Raising a lower bound a few Pauli strings at a time: 10 electrons in 8 orbitals of dioxirane

Dioxirane (CH₂O₂, SMILES C1OO1, with its heavy atoms numbered from the left). Bond lengths in Å: C–O2, C–O3 1.36; C–H5 1.09. We keep 10 electrons in 8 localized RHF/cc-pVDZ orbitals, and freeze the other 14. Filled in the mean field: 1 = σ(C–O2), 2 = σ(C–O3), 3 = σ(C–H5), 4 = p(O2), 5 = p(O3). Empty: 6 = σ*(C–O2), 7 = σ*(C–O3), 8 = σ*(C–H5).

We keep only the states in which each of the orbital pairs (1, 6), (2, 7) and (3, 8) holds one up and one down electron. Orbitals 4 and 5 stay full. Each electron is then a qubit, which is 0 in the first orbital of its pair and 1 in the second. Qubits 1, 2 and 3 are the pairs' up electrons, and 4, 5 and 6 their down electrons. Leaving out states can only raise the energy, so a lower bound for these qubits is not one for the whole active space. In Pauli strings, with rounded coefficients in millihartree and without its constant or any very small terms, H is defined as the average of this sum and its image under the exchange of qubits 1 ↔ 4, 2 ↔ 5 and 3 ↔ 6:
121 X1 − 980 Z1 + 121 X2 − 980 Z2 + 51 X3 − 868 Z3 + 60 X1X2 − 19 X1Z2 − 19 Z1X2 + 5 Z1Z2 + 45 X1X3 + 2 X1Z3 − 9 Z1X3 + 172 X1X4 − 80 X1Z4 + 26 Z1Z4 + 80 X1X5 − 27 X1Z5 − 27 Z1X5 + 9 Z1Z5 + 70 X1X6 + 3 X1Z6 − 22 Z1X6 − 2 Z1Z6 + 45 X2X3 + 2 X2Z3 − 9 Z2X3 + 172 X2X5 − 80 X2Z5 + 26 Z2Z5 + 70 X2X6 + 3 X2Z6 − 22 Z2X6 − 2 Z2Z6 + 154 X3X6 + 13 X3Z6 + 16 Z3Z6

E₀ is the lowest eigenvalue of this H. Its energy is linear in the moments, the expectation values of Pauli strings. As H is real, we can take the state to be real, so that strings with an odd number of Y's have moment zero. We also average the state over the exchange, so that a string and its image have the same moment. Minimizing ⟨H⟩ over all values of the moments that meet a chosen set of necessary conditions is a semidefinite program, and gives a lower bound (the moment or sum-of-squares hierarchy, or bootstrap).

The conditions that we impose are:
- Box bounds: every moment is within ±1.
- The square O†O has ⟨O†O⟩ ≥ 0 for every real combination O of the operators in a chosen basis, so that their moment matrix ⟨A†B⟩ is positive semidefinite. The basis can hold 1 and any string on one or two qubits, times i if it has an odd number of Y's. Products follow from X² = Y² = Z² = 1, XY = iZ, YZ = iX and ZX = iY. A moment enters the program when it first appears in H or in a condition, so a larger basis can bring new unknowns. So we test a candidate on the known part of its matrix, leaving out the operators whose products with it are new moments.

This H is small enough to diagonalize, so we do that first. To make a trial state, we take the main kets of the exact lowest state, and optimize and round their amplitudes. This trial state, which we don't normalize, gives an upper bound. Its kets give the qubits in order, with Z = 1 on 0 and Z = −1 on 1.
ψ = 500|000000⟩ − 44|100100⟩ − 44|010010⟩ − 43|001001⟩ − 8|010100⟩ − 8|001100⟩ − 8|100010⟩ − 8|001010⟩ − 8|100001⟩ − 8|010001⟩ − 4|110000⟩ − 4|000110⟩ + 4|110110⟩ + 4|101101⟩ + 4|011011⟩ + 3|100000⟩ + 3|010000⟩ − 3|101000⟩ − 3|011000⟩ + 3|000100⟩ + 3|000010⟩ − 3|000101⟩ − 3|000011⟩ − 2|001000⟩ + |101100⟩ + |101110⟩ + |011110⟩ − |000001⟩ + |110101⟩ + |011101⟩ + |110011⟩ + |101011⟩
Its energy is U ≈ −2797.894, and its correlation energy, counted from its first ket, is 48. By the gap we mean U minus the lower bound, and by a gain or loss a rise or fall of the lower bound. We also use E₀ to judge our progress and decide when to stop.

We start with these operators in the basis:
Basis: 1
The bound is then −4412.

At each step we look for single operators or small groups that would rule out the current minimizer, and shortlist them, mainly by cheap estimates that use ψ. We try each candidate by solving again, and keep the one that raises the bound most per operator. Those that we show or work through are picked afterwards: the winner, and a sample that favours large gains and violations. Choices are made before rounding, and ties or very near ties are broken arbitrarily. Gains, losses and computed bounds follow from the rounded gaps, so a very small gain or loss shows as zero. Moments, matrix entries, weights and other diagnostics are each rounded from unrounded values, so they can disagree in the last digits, or show as zero when small. Numbers are computed in floating point unless they are called proved. Proved bounds are rounded outwards, and the windows between them come from the printed numbers, as do percentages. By the minimizer we mean the optimal moments, taken near their analytic centre if they aren't unique.

Step 1. The gap is 1614. We try 12 candidates, and show 5.
The off-diagonal moments that lower the minimizer's energy most, relative to ψ, are ⟨X2X5⟩ = −1 (−0.17 in ψ; coefficient 172 in ⟨H⟩, counting every term with this moment), ⟨X1X4⟩ = −1 (−0.17 in ψ; coefficient 172 in ⟨H⟩), ⟨X3X6⟩ = −1 (−0.17 in ψ; coefficient 154 in ⟨H⟩) and ⟨X2⟩ = −1 (0.01 in ψ; coefficient 121 in ⟨H⟩).
Gains from some candidates: X1 and Z4 → 160; X1 and X1Z4 → 160; Z1, Z1X2 and Z1Z5 → 216; X2 and Z5 → 160; Z4, X2Z4 and Z4Z5 → 224.
A larger group can help where its members can't. So when progress is slow, we may also add many of a block's operators at once, and repeatedly drop those that the certificate needs least. Of the groups along the way that are small enough for one step (never over 14) and keep over 15% of the gain that the pruning starts with, we take the one that gains most per operator. Blocks that lack fewer than four operators are left out. A dash means that the operators added gain too little to be worth pruning, or that pruning left no such group. The pruning starts from only 40 of the missing operators.
missing operators | gain from all | group left by pruning | its gain | per operator
153 | 1614 | Z1, X2, Z5, X1X2, X1X4, X2X5 | 653 | 109
We keep Z1, X2, Z5, X1X2, X1X4 and X2X5.

The dual solution is a certificate: it writes ⟨H⟩ as the bound plus nonnegative terms, such as weighted squares. A term's slack is its value in ψ, so the slacks add up to the gap and show where the bound, or ψ, falls short. In a tight certificate, an operator's square can therefore have a large weight only if the operator nearly annihilates ψ. A certificate's split into squares isn't unique, so squares that we quote in different places can come from different splits.

Step 2. The gap is 961. We try 29 candidates, and show 9.
Terms with most slack, taking at most one from each block: the square of X1X2 + 0.79 X2 + 0.44 X2X5 − 0.38 Z1 + … with weight 79 has 152; 154(1 + ⟨X3X6⟩) has 128; 80(1 − ⟨X1Z4⟩) has 79.
(a) The minimizer has ⟨Z1X6⟩ = 1 (−0.01 in ψ; coefficient −22 in ⟨H⟩), ⟨X3⟩ = −1 (−0.01 in ψ; coefficient 51 in ⟨H⟩) and ⟨Z1⟩ = 0.99. For O = Z1 − X6 − 1,
⟨O†O⟩ = 3 − 2⟨Z1X6⟩ − 2⟨Z1⟩ + 2⟨X3⟩ = 3.00 − 2.00 − 1.98 − 2.00 = −2.98, against 1.0 in ψ.
Adding X6 would bring in the new moments ⟨X1X2X6⟩, ⟨X1X3X4⟩ and ⟨X2X3X5⟩, and constrain ⟨X2X6⟩, ⟨X3⟩, ⟨Z1X6⟩ and ⟨Z2X3⟩, whose box-bound terms have slack 68 + 51 + 22 + 9 = 150. It gains 71.
(b) The minimizer has ⟨X1Z4⟩ = 1 (0.01 in ψ; coefficient −80 in ⟨H⟩) and ⟨X1⟩ = −0.82 (0.01 in ψ; coefficient 121 in ⟨H⟩). For O = Z1 − 0.9 X4 − 0.9,
⟨O†O⟩ = 2.62 − 1.8⟨X1Z4⟩ − 1.8⟨Z1⟩ + 1.62⟨X1⟩ = 2.62 − 1.80 − 1.78 − 1.33 = −2.29, against 0.84 in ψ.
Adding X4 would bring in the new moment ⟨X1X2X5⟩, and constrain ⟨X1Z4⟩ and ⟨X1Z2⟩, whose box-bound terms have slack 79 + 19 = 98. It gains 182.
Gains from other candidates: X3 and X4 → 340; X3, X4 and X6 → 475; X4 and X6 → 339; Z4 → 72; iY1Z4 → 76; Z1X4 → 138; X2Z4 → 160.
We keep X4. The new certificate has X4 in the square of Z1 − 0.52 X4 − 0.42 X2 − 1.35 + …, with weight 77, and its cross terms with X4 supply all of the coefficient −80 of ⟨X1Z4⟩ in ⟨H⟩.

Step 3. The gap is 779. We try 29 candidates, and show 10.
(a) The minimizer has ⟨Z1X6⟩ = 1 (−0.01 in ψ; coefficient −22 in ⟨H⟩), ⟨X3⟩ = −1 (−0.01 in ψ; coefficient 51 in ⟨H⟩) and ⟨Z1⟩ = 1.00. For O = Z1 − X6 − 1,
⟨O†O⟩ = 3 − 2⟨Z1X6⟩ − 2⟨Z1⟩ + 2⟨X3⟩ = 3.00 − 2.00 − 2.00 − 2.00 = −3.00, against 1.0 in ψ.
Adding X6 would bring in the new moments ⟨X1X2X6⟩, ⟨X1X3X4⟩ and ⟨X2X3X5⟩, and constrain ⟨X2X6⟩, ⟨X3⟩, ⟨X1X3⟩, ⟨Z1X6⟩ and ⟨Z2X3⟩, whose box-bound terms have slack 68 + 51 + 45 + 22 + 9 = 195. It gains 157.
(b) The minimizer has ⟨Z1X3⟩ = 1 (−0.01 in ψ; coefficient −9 in ⟨H⟩). For O = Z1 − X3 − 1,
⟨O†O⟩ = 3 − 2⟨Z1X3⟩ − 2⟨Z1⟩ + 2⟨X3⟩ = 3.00 − 2.00 − 2.00 − 2.00 = −3.00, against 1.0 in ψ.
Adding X3 would bring in the new moments ⟨X1X2X3⟩, ⟨X1X3X4⟩ and ⟨X2X3X5⟩, and constrain ⟨X1X6⟩, ⟨X3⟩, ⟨X2X3⟩, ⟨Z2X6⟩ and ⟨Z1X3⟩, whose box-bound terms have slack 68 + 51 + 45 + 22 + 9 = 195. It gains 158.
Gains from other candidates: X1X3 → 127; X1X6 → 147; iY1X6 → 64; X2Z3 → 7; X2X6 → 133; X2Z6 → 8; X4X6 → 44; iY5X6 → 43.
We keep X3.

In tables, O combines the new operators, and perhaps some already in the basis, so that its square has a negative average at the minimizer.

Step 4. The gap is 621. We try 30 candidates, and show 9.
Off the diagonal, the energy is lowered most by ⟨X3X6⟩ = −1 (−0.17 in ψ; coefficient 154 in ⟨H⟩), ⟨X2X6⟩ = −1 (−0.03 in ψ; coefficient 70 in ⟨H⟩), ⟨X1X5⟩ = −0.85 (−0.03 in ψ; coefficient 80 in ⟨H⟩) and ⟨X1X6⟩ = −0.70 (−0.03 in ψ; coefficient 70 in ⟨H⟩).
The minimizer has ⟨X1Z5⟩ = 1 (0.01 in ψ; coefficient −27 in ⟨H⟩) and ⟨Z1⟩ = 0.99. For O = Z1 − 0.7 iY1Z5 − 0.7,
⟨O†O⟩ = 1.98 − 1.4⟨X1Z5⟩ − 1.4⟨Z1⟩ = 1.98 − 1.40 − 1.39 = −0.81, against 0.59 in ψ.
Adding iY1Z5 would bring in the new moments ⟨X1Z2Z4⟩, ⟨Y1X2Y5⟩ and ⟨Z1X2Z5⟩, and constrain ⟨X1Z5⟩, whose box-bound term has slack 27. It gains 24.
Other candidates:
add | O | ⟨O†O⟩ | in ψ | gain
Z2 | Z1 + Z2 − 1 | −2.9 | 1.0 | 92
Z3 | X2 + Z3 + X4 | −2.7 | 3.0 | 11
Z4 | Z1 + Z4 − 1 | −2.9 | 1.1 | 111
X6 | Z1 − X6 − 1 | −2.8 | 1.0 | 135
iZ1Y5 | Z5 − 0.7 iZ1Y5 − 0.7 | −0.79 | 0.59 | 22
X1X6 | X1X2 + X1X4 + X1X6 | −2.7 | 2.9 | 81
Z1X6 | Z1 + Z1X6 − 1 | −2.8 | 1.0 | 21
iX3Y5 | Z5 + 0.7 iX3Y5 − 0.7 | −0.79 | 0.56 | 61
We keep X6. The new certificate has X6 in the square of X6 + 0.86 X3 + 0.39 X2 + 0.25 X4 + …, with weight 90, and its cross terms with X6 supply all of the coefficient 45 of ⟨X1X3⟩ in ⟨H⟩.

Step 5. The gap is 486. We try 30 candidates, and show 8.
Terms with most slack: the square of X6 + X3 + 0.36 X2 + 0.36 X4 + … with weight 83 has 155; 26(1 + ⟨Z1Z4⟩) has 52; 26(1 + ⟨Z2Z5⟩) has 52.
(a) The minimizer has ⟨X3X6⟩ = −1.00 (−0.17 in ψ; coefficient 154 in ⟨H⟩) and ⟨Z3⟩ = 1. For O = X6 + 0.7 X3 + 0.7 iY6,
⟨O†O⟩ = 1.98 + 1.4⟨X3X6⟩ − 1.4⟨Z3⟩ = 1.98 − 1.40 − 1.40 = −0.82, against 0.36 in ψ.
Adding iY6 would constrain ⟨Z3⟩, whose box-bound term has slack 14. It gains 159.
(b) The minimizer has ⟨Z1Z2⟩ = −1 (0.97 in ψ), ⟨Z1⟩ = 0.99 and ⟨Z2⟩ = 0.98. For O = Z1 + Z2 − 1,
⟨O†O⟩ = 3 + 2⟨Z1Z2⟩ − 2⟨Z1⟩ − 2⟨Z2⟩ = 3.00 − 2.00 − 1.98 − 1.96 = −2.94, against 1.0 in ψ.
Adding Z2 would constrain ⟨Z2Z5⟩, ⟨X1Z5⟩ and ⟨Z1Z2⟩, whose box-bound terms have slack 52 + 27 + 10 = 89. It gains 89.
Gains from other candidates: iY3 → 158; Z6 → 18; iY1X6 → 37; Z2Z5 → 51; X2Z6 → 48; Z3X6 → 127.
We keep iY6. To see why iY6 and X6 go together, note that iY6|000000⟩ = −X6|000000⟩. So this ket of ψ is annihilated by iY6 + X6. Its square averages to 0.032 in ψ, against 1.0 for iY6 alone. The new certificate has iY6 in the square of X6 + 0.98 iY6 + 0.17 X3 + 0.08 X2 + …, with weight 442.

Step 6. The gap is 327. We try 30 candidates, and show 8.
Terms with most slack: the square of X4 + 0.57 X3 + 0.56 X2 + 1.02 + … with weight 61 has 92; 26(1 + ⟨Z1Z4⟩) has 52.
Off the diagonal, the energy is lowered most by ⟨X1X5⟩ = −0.91 (−0.03 in ψ; coefficient 80 in ⟨H⟩), ⟨X1X6⟩ = −0.96 (−0.03 in ψ; coefficient 70 in ⟨H⟩), ⟨X2⟩ = −0.30 (0.01 in ψ; coefficient 121 in ⟨H⟩) and ⟨X1Z5⟩ = 1 (0.01 in ψ; coefficient −27 in ⟨H⟩).
add | O | ⟨O†O⟩ | in ψ | gain
Z2 | Z1 + Z2 − 1 | −3.0 | 1.0 | 92
iY3 | X3 + 0.7 iY3 + 0.7 X4 | −0.73 | 0.56 | 30
Z4 | Z1 + Z4 − 1 | −3.0 | 1.1 | 90
Z6 | X3 + X4 + Z6 | −2.9 | 2.9 | 18
iZ1Y4 | X4 + 0.7 X3 − 0.7 iZ1Y4 | −0.76 | 3.3 | 24
Z2X4 | Z2X4 − 0.7 X4 − 0.7 | −0.79 | 0.60 | 42
X2Z6 | X1X2 + X2X5 + X2Z6 | −2.8 | 3.0 | 6
Z3X6 | X6 + iY6 − Z3X6 | −2.9 | 1.1 | 45
We keep Z2. Note that Z2|000000⟩ = |000000⟩. So this ket of ψ is annihilated by Z2 − 1. Its square averages to 0.033 in ψ, against 1.0 for Z2 alone. The new certificate has Z2 in the square of Z2 − 0.45 X6 − 0.26 X4 − 1.28 + …, with weight 53, and its cross terms with Z2 supply all of the coefficient −27 of ⟨X1Z5⟩ in ⟨H⟩.

Step 7. The gap is 235.1. We try 30 candidates, and show 10.
Terms with most slack: the square of X4 + 0.6 X3 + 0.59 X2 + 0.94 + … with weight 57 has 90; 26(1 + ⟨Z1Z4⟩) has 52; 16(1 + ⟨Z3Z6⟩) has 32.
(a) The minimizer has ⟨Z1X5⟩ = 1 (0.01 in ψ; coefficient −27 in ⟨H⟩), ⟨Z1⟩ = 0.99 and ⟨X2⟩ = 0.00. For O = Z1 + Z1X5 − 1.4,
⟨O†O⟩ = 3.96 + 2⟨X2⟩ − 2.8⟨Z1⟩ − 2.8⟨Z1X5⟩ = 3.96 + 0.00 − 2.77 − 2.80 = −1.61, against 1.2 in ψ.
Adding Z1X5 would bring in 4 new moments, and constrain ⟨Z1X5⟩, whose box-bound term has slack 27. It gains 25.8.
(b) The minimizer has ⟨Z1Z4⟩ = −1 (1.00 in ψ), ⟨Z1Z2⟩ = 1.00 and ⟨Z1Z5⟩ = 0.99. For O = Z1 − Z2 + Z4,
⟨O†O⟩ = 3 − 2⟨Z1Z2⟩ + 2⟨Z1Z4⟩ − 2⟨Z1Z5⟩ = 3.00 − 2.00 − 2.00 − 1.98 = −2.98, against 1.1 in ψ.
Adding Z4 would bring in the new moment ⟨X1X2Z4⟩, and constrain ⟨Z1Z4⟩ and ⟨Z1X5⟩, whose box-bound terms have slack 52 + 27 = 79. It gains 78.2.
Gains from other candidates: iY4 → 62.9; Z6 → 17.8; iZ1Y2 and iY2Z4 → 95.1; iZ1Y5 → 24.7; iY1X6 → 16.1; X2Z3 → 8.3; iX2Y4 → 23.7; X2Z4 → 40.9.
We keep Z4. Note that Z4|000000⟩ = |000000⟩. So this ket of ψ is annihilated by Z4 − 1. Its square averages to 0.033 in ψ, against 1.0 for Z4 alone. The new certificate has Z4 in the square of Z4 − 0.2 X1X4 − 0.08 X2 − 1.12 + …, with weight 178, and its cross terms with Z4 supply all of the coefficient −27 of ⟨Z1X5⟩ in ⟨H⟩.

Step 8. The gap is 156.9. We try 30 candidates, and show 7.
Terms with most slack: the square of X4 − 0.69 Z1 + 0.65 X2 + 1.35 + … with weight 52 has 88; 16(1 + ⟨Z3Z6⟩) has 32.
Off the diagonal, the energy is lowered most by ⟨X1X5⟩ = −0.80 (−0.03 in ψ; coefficient 80 in ⟨H⟩), ⟨X1X6⟩ = −0.80 (−0.03 in ψ; coefficient 70 in ⟨H⟩), ⟨X3Z6⟩ = −1 (−0.01 in ψ; coefficient 13 in ⟨H⟩) and ⟨X2Z5⟩ = 0.17 (0.01 in ψ; coefficient −80 in ⟨H⟩).
add | O | ⟨O†O⟩ | in ψ | gain
iY2 | X2 + 0.8 iY2 + 0.6 X4 | −0.53 | 0.39 | 32.0
Z3 | Z3 + 0.9 X2 + 0.9 X4 | −2.3 | 2.6 | 18.0
Z6 | Z6 + 0.9 X2 + 0.9 X4 | −2.3 | 2.6 | 17.8
iZ1Y4 | X4 + 0.8 iZ1Y4 + 0.6 X2 | −0.55 | 0.37 | 65.2
Z2Z3, Z2Z6 | Z2 − Z2Z3 − Z2Z6 | −2.9 | 1.1 | 31.0
iY2X4 | Z2 − 0.8 Z1 + 0.6 iY2X4 | −0.56 | 0.42 | 19.6
Z3X6 | X6 + iY6 − Z3X6 | −2.9 | 1.1 | 43.8
We keep iZ1Y4. Note that iZ1Y4|000000⟩ = −X4|000000⟩. So this ket of ψ is annihilated by iZ1Y4 + X4. Its square averages to 0.005 in ψ, against 1.0 for iZ1Y4 alone. The new certificate has iZ1Y4 in the square of X4 + 0.98 iZ1Y4 − 0.44 Z4 + 0.75 + …, with weight 90, and its cross terms with iZ1Y4 supply −77 of the coefficient −80 of ⟨X1Z4⟩ in ⟨H⟩.

Step 9. The gap is 91.7. We try 30 candidates, and show 10.
Terms with most slack: 16(1 + ⟨Z3Z6⟩) has 32; the square of Z5 − 0.8 X4 − 0.77 iZ1Y4 − 1.59 + … with weight 91 has 31.
Off the diagonal, the energy is lowered most by ⟨X2X3⟩ = −0.84 (−0.01 in ψ; coefficient 45 in ⟨H⟩), ⟨X3Z6⟩ = −1 (−0.01 in ψ; coefficient 13 in ⟨H⟩), ⟨X2Z5⟩ = 0.07 (0.01 in ψ; coefficient −80 in ⟨H⟩) and ⟨X1X2⟩ = −0.06 (−0.01 in ψ; coefficient 60 in ⟨H⟩).
add | O | ⟨O†O⟩ | in ψ | gain
iY3, X3Z6 | X3 + iY3 − X3Z6 | −3.0 | 1.1 | 57.5
Z3 | Z3 + 0.6 X2 + 0.6 X4 − 0.6 Z4 | −1.6 | 0.91 | 18.1
Z3, Z6 | Z3 + Z6 + 0.8 X2 + 0.8 X4 | −5.2 | 5.3 | 54.7
Z6 | Z6 + 0.9 X2 + 0.9 X3 | −2.3 | 2.6 | 17.9
X2Z6 | X2Z6 + 0.6 X1X2 + 0.6 X2X5 + 0.6 | −1.7 | 2.0 | 7.9
Z3X4 | Z3X4 + 0.8 X1X4 + 0.8 | −1.2 | 2.1 | 4.9
iZ3Y4 | iZ3Y4 + 0.7 X4 + 0.7 Z4 | −0.82 | 0.64 | 3.0
X3X6 | iY6 + 0.7 X6 − 0.7 X3X6 | −0.82 | 0.60 | 12.6
X3Z6 | X3Z6 − 0.7 X3 + 0.7 | −0.82 | 0.60 | 12.3
Z3X6 | X6 + iY6 − Z3X6 | −3.0 | 1.1 | 44.1
We keep Z3X6. Note that Z3X6|000000⟩ = X6|000000⟩. So this ket of ψ is annihilated by Z3X6 − X6. Its square averages to 0.032 in ψ, against 1.0 for Z3X6 alone. The new certificate has Z3X6 in the square of X6 − 0.92 Z3X6 + 0.11 X3 − 0.06 + …, with weight 110, and its cross terms with Z3X6 supply all of the coefficient 13 of ⟨X3Z6⟩ in ⟨H⟩.

Step 10. The gap is 47.6. We try 29 candidates, and show 7.
(a) The minimizer has ⟨X2X3⟩ = −0.82 (−0.01 in ψ; coefficient 45 in ⟨H⟩) and ⟨Z2Z5⟩ = 0.98. For O = X2 + 0.8 iY2Z5 + 0.6 X3,
⟨O†O⟩ = 2 − 1.6⟨Z2Z5⟩ + 1.2⟨X2X3⟩ = 2.00 − 1.57 − 0.98 = −0.55, against 0.40 in ψ.
Adding iY2Z5 would bring in the new moments ⟨X1Z2Z5⟩, ⟨Z2Y3Y5⟩ and ⟨Y1Z2Z4Y5⟩. It gains 15.7.
(b) The minimizer has ⟨Z3⟩ = 0.99. For O = X6 + 0.8 iY6 + 0.6 X5,
⟨O†O⟩ = 2 − 1.6⟨Z3⟩ + 1.2⟨X2X3⟩ = 2.00 − 1.58 − 0.98 = −0.56, against 0.42 in ψ.
Adding X5 would bring in the new moment ⟨X2X3Z6⟩. It gains 11.7.
Gains from other candidates: X2Z3 → 13.2; X2Z6 → 9.3; X4X6 → 4.6; X5X6 → 12.0; X5Z6 → 9.4.
We keep iY2Z5. The new certificate has iY2Z5 in the square of X2 + 0.97 iY2Z5 − 0.42 Z2 + 1.01 + …, with weight 54, and its cross terms with iY2Z5 supply −44 of the coefficient −80 of ⟨X2Z5⟩ in ⟨H⟩.

Step 11. The gap is 31.9. We try 29 candidates, and show 12.
Terms with most slack: the square of X4 + 0.87 iZ1Y4 + 0.56 X2 + 0.66 + … with weight 98 has 13; 3.0(1 + ⟨X1Z6⟩) has 3.0.
(a) The minimizer has ⟨X2Z3⟩ = −1 (0.01 in ψ; coefficient 2 in ⟨H⟩), ⟨X2Z6⟩ = −1 (0.01 in ψ; coefficient 3 in ⟨H⟩) and ⟨X2X5⟩ = −0.17. For O = X2Z3 + 0.8 X2X5 + 0.8,
⟨O†O⟩ = 2.28 + 1.6⟨X2Z6⟩ + 1.6⟨X2Z3⟩ + 1.28⟨X2X5⟩ = 2.28 − 1.60 − 1.60 − 0.22 = −1.14, against 2.1 in ψ.
Adding X2Z3 would bring in 6 new moments. It gains 7.4.
(b) The minimizer has ⟨X1Z3⟩ = −1 (0.01 in ψ; coefficient 2 in ⟨H⟩), ⟨X1Z6⟩ = −1 (0.01 in ψ; coefficient 3 in ⟨H⟩), ⟨X1X2⟩ = −0.10, ⟨X1X4⟩ = −0.18 and ⟨X1X5⟩ = −0.15. For O = X1Z6 + 0.6 X1X2 + 0.6 X1X4 + 0.6,
⟨O†O⟩ = 2.08 + 1.2⟨X2Z6⟩ + 1.2⟨X1Z3⟩ + 1.2⟨X1Z6⟩ + 0.72⟨X1X5⟩ + 0.72⟨X1X2⟩ + 0.72⟨X1X4⟩ = 2.08 (diagonal) − 3.91 (cross terms) = −1.83, against 2.0 in ψ.
Adding X1Z6 would bring in 7 new moments. It gains 10.6.
Gains from other candidates: Z3 → 6.2; Z1Z3 and Z1X4 → 3.9; X1X6 → 10.4; X2Z3, X2X4 and X2Z6 → 14.9; X2Z6 → 8.4; Z3X4 → 7.5; iZ3Y4 → 3.1; Z3X5 → 3.9; X4Z6 → 6.4; X5Z6 → 3.5.
We keep X1Z6.

Step 12. The gap is 21.32. We try 29 candidates, and show 8.
Terms with most slack: the square of X2 + 0.9 iY2Z5 + 0.48 Z1 + 0.46 X4 + … with weight 66 has 8; 2.0(1 + ⟨X2Z3⟩) has 2.0.
(a) The minimizer has ⟨X2Z3⟩ = −1 (0.01 in ψ; coefficient 2 in ⟨H⟩), ⟨X2Z6⟩ = −0.80 (0.01 in ψ; coefficient 3 in ⟨H⟩) and ⟨X2X5⟩ = −0.18. For O = X1Z6 + 0.8 X1X5 + 0.7 X1X2,
⟨O†O⟩ = 2.13 + 1.6⟨X2Z3⟩ + 1.4⟨X2Z6⟩ + 1.12⟨X2X5⟩ = 2.13 − 1.60 − 1.12 − 0.20 = −0.79, against 2.0 in ψ.
Adding X1X5 would bring in 6 new moments. It gains 6.98.
(b) The minimizer has ⟨X2⟩ = 0.03 and ⟨Z3⟩ = 0.98. For O = X2Z6 + 0.7 X2X5 − 0.6 X2 + 0.6,
⟨O†O⟩ = 2.21 + 1.4⟨X2Z3⟩ − 1.2⟨Z3⟩ + 1.2⟨X2Z6⟩ − 1.56⟨X2⟩ + 0.84⟨X2X5⟩ = 2.21 − 1.40 − 1.18 − 0.96 − 0.05 − 0.15 = −1.53, against 0.89 in ψ.
Adding X2Z6 would bring in 7 new moments. It gains 3.88.
Gains from other candidates: X1 → 5.13; Z3 → 4.11; Z6 → 4.38; X1X6 → 1.46; X2Z3 → 4.99; X5Z6 → 3.74.
We keep X1X5.

Step 13. The gap is 14.34. We try 29 candidates, and show 9.
Terms with most slack: the square of Z1 + 0.57 X2 + 0.55 iY2Z5 − 0.5 + … with weight 50 has 6.1.
(a) The minimizer has ⟨X2Z6⟩ = −0.66 (0.01 in ψ; coefficient 3 in ⟨H⟩), ⟨Z1X2⟩ = 0.03 and ⟨Z1Z6⟩ = 1. For O = Z6 − 0.8 Z1 + 0.6 X2,
⟨O†O⟩ = 2 − 1.6⟨Z1Z6⟩ + 1.2⟨X2Z6⟩ − 0.96⟨Z1X2⟩ = 2.00 − 1.60 − 0.79 − 0.03 = −0.42, against 0.45 in ψ.
Adding Z6 would bring in 4 new moments. It gains 3.48.
(b) The minimizer has ⟨Z1Z3X6⟩ = −0.13 (−0.01 in ψ; coefficient 0 in ⟨H⟩), ⟨Z3⟩ = 0.98 and ⟨Z1X6⟩ = −0.01. For O = Z1 − X6 − Z1Z3 + Z3X6,
⟨O†O⟩ = 4 − 4⟨Z1X6⟩ − 4⟨Z3⟩ + 4⟨Z1Z3X6⟩ = 4.00 + 0.04 − 3.92 − 0.52 = −0.40, against 0.060 in ψ.
Adding Z1Z3 would bring in 6 new moments. It gains 1.18.
Gains from other candidates: X1 → 5.11; iY1 → 2.12; Z3 → 2.14; iX1Y2 → 3.28; X1Z3, iX1Y5 and X1Z5 → 5.87; X2Z3 → 2.82; iY2Z6 → 1.08.
We keep X1.

Step 14. The gap is 9.23. We try 29 candidates, and show 9.
Terms with most slack: the square of X2 + 0.92 iY2Z5 + 0.77 X6 + 0.68 iY6 + … with weight 95 has 3.7.
Off the diagonal, the energy is lowered most by ⟨X2X3⟩ = −0.15 (−0.01 in ψ; coefficient 45 in ⟨H⟩), ⟨X1X6⟩ = −0.07 (−0.03 in ψ; coefficient 70 in ⟨H⟩), ⟨X1X5⟩ = −0.057 (−0.029 in ψ; coefficient 80 in ⟨H⟩) and ⟨X3Z6⟩ = −0.12 (−0.01 in ψ; coefficient 13 in ⟨H⟩).
add | O | ⟨O†O⟩ | in ψ | gain
Z3 | Z3 − Z4 + 0.9 X6 − 0.9 Z3X6 | −0.36 | 0.085 | 1.48
X5 | X6 + iY6 + 0.2 X3 + 0.2 X5 + 0.1 X2 | −0.020 | 0.036 | 2.92
Z6 | Z1 − Z6 − 0.9 X2 − 0.8 iY2Z5 | −0.21 | 0.075 | 1.60
Y1Y2 | X1 − X1Z6 − 0.9 X1X2 − 0.8 Y1Y2 | −0.13 | 0.089 | 0.34
Z1Z3 | Z1 − X6 − Z1Z3 + Z3X6 | −0.36 | 0.060 | 1.10
Z1Z6, Z2Z6, X3Z6 | X3 − X3Z6 + 0.7 Z1Z6 + 0.7 Z2Z6 − 1.3 | −0.58 | 0.12 | 1.41
X2Z5 | X4 + iZ1Y4 + 0.9 X2Z5 − 0.8 X2 | −0.069 | 0.030 | 0.47
iY2Z6 | X2 + iY2Z6 + 0.9 Z2 − 0.8 Z5 | −0.21 | 0.075 | 0.28
Z4Z6 | Z3X6 + 0.9 Z4 + 0.9 iY6 − 0.9 Z4Z6 | −0.13 | 0.037 | 1.12
We keep X5.

Step 15. The gap is 6.31. We try 29 candidates, and show 9.
Off the diagonal, the energy is lowered most by ⟨X1X6⟩ = −0.07 (−0.03 in ψ; coefficient 70 in ⟨H⟩), ⟨X2X6⟩ = −0.06 (−0.03 in ψ; coefficient 70 in ⟨H⟩), ⟨X3Z6⟩ = −0.13 (−0.01 in ψ; coefficient 13 in ⟨H⟩) and ⟨X1X5⟩ = −0.046 (−0.029 in ψ; coefficient 80 in ⟨H⟩).
add | O | ⟨O†O⟩ | in ψ | gain
Z3 | Z3 − Z4 + 0.9 X6 − 0.9 Z3X6 | −0.38 | 0.085 | 1.73
Z6 | X2 + Z6 − 0.9 Z1 + 0.9 iY2Z5 | −0.26 | 0.082 | 2.00
Z1Z3 | Z1 − X6 − Z1Z3 + Z3X6 | −0.38 | 0.060 | 1.16
Z2Z3 | Z2 − X6 − Z2Z3 + Z3X6 | −0.37 | 0.059 | 1.16
iX2Y6, iY2X6 | iX2Y6 − 0.9 X6 − 0.9 iY2X6 − 0.8 iY6 | −0.20 | 0.10 | 0.72
Z2Z6 | Z2Z6 − 0.9 iY6 − 0.9 Z3X6 − 1.1 | −0.20 | 0.079 | 1.20
Z3Z5 | Z3Z5 + 0.9 X6 − 0.9 Z3X6 − 1 | −0.38 | 0.084 | 1.25
X3X6, Y3Y6 | Y3Y6 − 0.9 X6 + 0.9 X3X6 + 0.9 Z3X6 | −0.14 | 0.037 | 1.32
iX3Y6 | X6 − Z3X6 + 0.2 X3 − 0.1 iX3Y6 − 0.1 | −0.014 | 0.022 | 1.26
We keep Z6. The new certificate has Z6 in the square of X6 + 0.93 iY6 + 0.17 X3 + 0.09 Z6 + …, with weight 342, and its cross terms with Z6 supply 10 of the coefficient 13 of ⟨X3Z6⟩ in ⟨H⟩.

With 20 operators added, the bound is −2802.20 and the gap is 4.31. We stop here to keep the program small.

Putting every allowed operator into the basis would leave a gap of 0.076.

To see which of the first 14 choices still matter, we take each out of the final basis in turn:
operators | gain when added | loss if removed now
Z1, X2, Z5, X1X2, X1X4, X2X5 | 653 | 519
X4 | 182 | 31.3
X3 | 158 | 142.1
X6 | 135 | 242.7
iY6 | 159 | 51.2
Z2 | 92 | 53.6
Z4 | 78.2 | 53.1
iZ1Y4 | 65.2 | 6.82
Z3X6 | 44.1 | 31.9
iY2Z5 | 15.7 | 6.46
X1Z6 | 10.6 | 0.09
X1X5 | 6.98 | 4.87
X1 | 5.11 | 1.48
X5 | 2.92 | 3.32

The sum-of-squares certificate for the conditions that we chose, rounded to rational numbers and verified in exact arithmetic, proves E₀ ≥ −2802.21. These are some of its main squares:
weight | operator | slack
442 | X6 + 0.95 iY6 + 0.17 X3 + 0.07 X2 + … | 1.26
337 | Z1 − 0.2 X1X4 + 0.14 Z4 − 1.38 + … | 0.76
199 | Z5 + 0.29 Z2 − 0.23 X2X5 − 1.11 + … | 0.52
132 | Z2 − 0.21 Z4 − 0.17 X2X5 − 0.8 + … | 0.56
45 | X2 + 0.99 iY2Z5 − 0.45 Z4 + 0.44 + … | 0.50
32 | X4 + iZ1Y4 − 0.65 Z4 + 0.63 + … | 0.58

With the trial state, we have proved −2802.21 ≤ E₀ ≤ −2797.89, a window of 4.32, or 9.0% of ψ's correlation energy. Our earlier diagonalization gave E₀ ≈ −2797.97, so the lower bound is off by 4.24 and the upper by 0.08.